Effective mass along ∇y from the ground state's density, in a monoclinic lattice with space group Pc

In the infinite continuum, H = −∇² + (∇²√ρ)/√ρ has ground state √ρ, where

ρ = 1 + 0.25 C₁ − 0.25 C₂ − 0.25 C₃ − 0.5 C₄
C₁ = cos y
C₂ = cos x
C₃ = sin x cos y
C₄ = sin y sin z

The coordinates are the phases of the reciprocal basis vectors, in which ∇² = ∂x² + 0.5∂x∂z + 0.75∂y² + 2∂z². For small k along ∇y the lowest band is φ|k|². Bound φ = m/m*, which is also a mean-field condensate's superfluid fraction at this density.

Bounds are rounded outwards (lower ones down, upper ones up). Percentages come from the printed numbers.

For periodic u, the state √ρ exp(iκ(y + u)) has energy κ²J, where J = ⟨ρ|∇(y + u)|²⟩ is a mean over the cell. The best u is exact to order κ², so φ = min J/0.75. Subdividing the cell proves 0.15 ≤ ρ ≤ 1.85, so φ ≥ 0.15. By Cauchy–Schwarz, any conserved current also gives a lower bound. A uniform one gives φ ≥ 1/⟨1/ρ⟩ ≥ 0.81, and straight streamlines (Leggett) the mean of each line's harmonic mean, φ ≥ 0.87. At fixed y, ρ averages to 1 + 0.25 cos y, so the best u(y) gives the harmonic mean of that, φ ≤ 0.969.

Any u has a residual r = ∇·ρ∇(y + u), and correcting it would lower J by exactly ⟨r (−∇·ρ∇)⁻¹ r⟩. Replacing ρ there by its extremes puts the minimum between J − R/0.15 and J − R/1.85, where R = ⟨r (−∇²)⁻¹ r⟩. These 17 waves are needed, with −∇²f = tf:

wave | t | mean square
f₁ = sin y | 0.75 | 1/2
f₂ = sin x sin y | 1.75 | 1/4
f₃ = cos y sin z | 2.75 | 1/4
f₄ = cos x sin y | 1.75 | 1/4
f₅ = sin z | 2 | 1/2
f₆ = cos(x − z) | 2.5 | 1/2
f₇ = sin 2y | 3 | 1/2
f₈ = sin(x − z) cos y | 3.25 | 1/4
f₉ = cos(x + z) | 3.5 | 1/2
f₁₀ = sin x sin 2y | 4 | 1/4
f₁₁ = sin(x + z) cos y | 4.25 | 1/4
f₁₂ = sin 2x sin y | 4.75 | 1/4
f₁₃ = cos 2y sin z | 5 | 1/4
f₁₄ = cos(x − z) cos 2y | 5.5 | 1/4
f₁₅ = cos(x + z) cos 2y | 6.5 | 1/4
f₁₆ = cos 2x sin 2y | 7 | 1/4
f₁₇ = sin 2y cos 2z | 11 | 1/4

∇y·∇C₁ = −0.75 f₁, ∇y·∇C₂ = 0, ∇y·∇C₃ = −0.75 f₂ and ∇y·∇C₄ = 0.75 f₃. So u = 0 has r = −0.1875 f₁ + 0.1875 f₂ − 0.375 f₃ and R = 0.1875²×(1/2)/0.75 + 0.1875²×(1/4)/1.75 + 0.375²×(1/4)/2.75 ≈ 0.04124, giving 0.633 ≤ φ ≤ 0.971, which gains nothing from below. Next vary u in f₁, f₂ and f₃.

−∇·(C₁∇f₁) = (3/4) f₇
−∇·(C₂∇f₁) = (3/4) f₄
−∇·(C₃∇f₁) = (3/4) f₁₀
−∇·(C₄∇f₁) = −(3/4) f₁₃
−∇·(C₁∇f₂) = (5/4) f₁₀
−∇·(C₂∇f₂) = (11/8) f₁₂
−∇·(C₃∇f₂) = (3/8) f₇ − (7/8) f₁₆
−∇·(C₄∇f₂) = (3/16) f₆ − (5/16) f₉ − (9/16) f₁₄ + (11/16) f₁₅
−∇·(C₁∇f₃) = f₅ + (7/4) f₁₃
−∇·(C₂∇f₃) = −(5/4) f₈ + (3/2) f₁₁
−∇·(C₃∇f₃) = (7/16) f₆ − (9/16) f₉ + (13/16) f₁₄ − (15/16) f₁₅
−∇·(C₄∇f₃) = (3/8) f₇ − (11/8) f₁₇

With coefficients c₁, c₂ and c₃, J = 0.75 + 0.1875 c₁ − 0.09375 c₂ + 0.1875 c₃ + 0.375 c₁² + 0.4375 c₂² + 0.6875 c₃². Near its minimum, u = −0.25 f₁ + 0.11 f₂ − 0.14 f₃ has J ≈ 0.70877 and
r = −0.005 f₂ + 0.01 f₃ − 0.046875 f₄ + 0.035 f₅ − 0.005 f₆ + 0.0309375 f₇ + 0.04375 f₈ + 0.0025 f₉ − 0.08125 f₁₀ − 0.0525 f₁₁ + 0.0378125 f₁₂ + 0.155 f₁₃ − 0.059375 f₁₄ + 0.070625 f₁₅ − 0.0240625 f₁₆ + 0.09625 f₁₇.
Then R ≈ 0.00338 (its largest parts being 36% from f₁₃, 12% from f₁₀ and 9.3% from f₄), so 0.914 ≤ φ ≤ 0.943. The best u has the symmetry of ∇y·∇ρ, and all such waves up to a cutoff give:

symmetrized waves in u | J/0.75 ≤ | φ ≥ | φ ≤ | width/(1 − φ) | time
9 with t ≤ 2.75 | 0.945 | 0.919 | 0.943 | 40% | 1 ms
20 with t ≤ 4.75 | 0.943 | 0.925 | 0.942 | 28% | 0.9 ms
47 with t ≤ 8.75 | 0.9402 | 0.9366 | 0.9399 | 5.4% | 1 ms
104 with t ≤ 15.5 | 0.93954 | 0.93909 | 0.93951 | 0.69% | 2 ms
231 with t ≤ 25.75 | 0.939454 | 0.939380 | 0.939448 | 0.11% | 5 ms
465 with t ≤ 41 | 0.9394381 | 0.9394301 | 0.9394374 | 0.012% | 12 ms

So 1.0644668 ≤ m*/m ≤ 1.0644752. Second order in ρ − 1 gives 1 − 0.04124/0.75, which is provably too high, by about 9.2% of 1 − φ. Along ∇x, φ lies in [0.9549, 0.9550], so that direction is lighter. Along ∇z, φ lies in [0.9482, 0.9483], so that direction is lighter.

Changing the modulation gives:

ρ | second order | certified φ
1 + 0.125 C₁ − 0.125 C₂ − 0.125 C₃ − 0.25 C₄ | 0.9863 | [0.9859, 0.9860]
1 − 0.25 C₂ − 0.25 C₃ − 0.5 C₄ | 0.9763 | [0.9747, 0.9748]
1 + 0.25 C₁ − 0.25 C₃ − 0.5 C₄ | 0.9450 | [0.9409, 0.9410]
1 + 0.25 C₁ − 0.25 C₂ − 0.5 C₄ | 0.9517 | [0.9478, 0.9479]
1 + 0.25 C₁ − 0.25 C₂ − 0.25 C₃ | 0.9621 | [0.9599, 0.9600]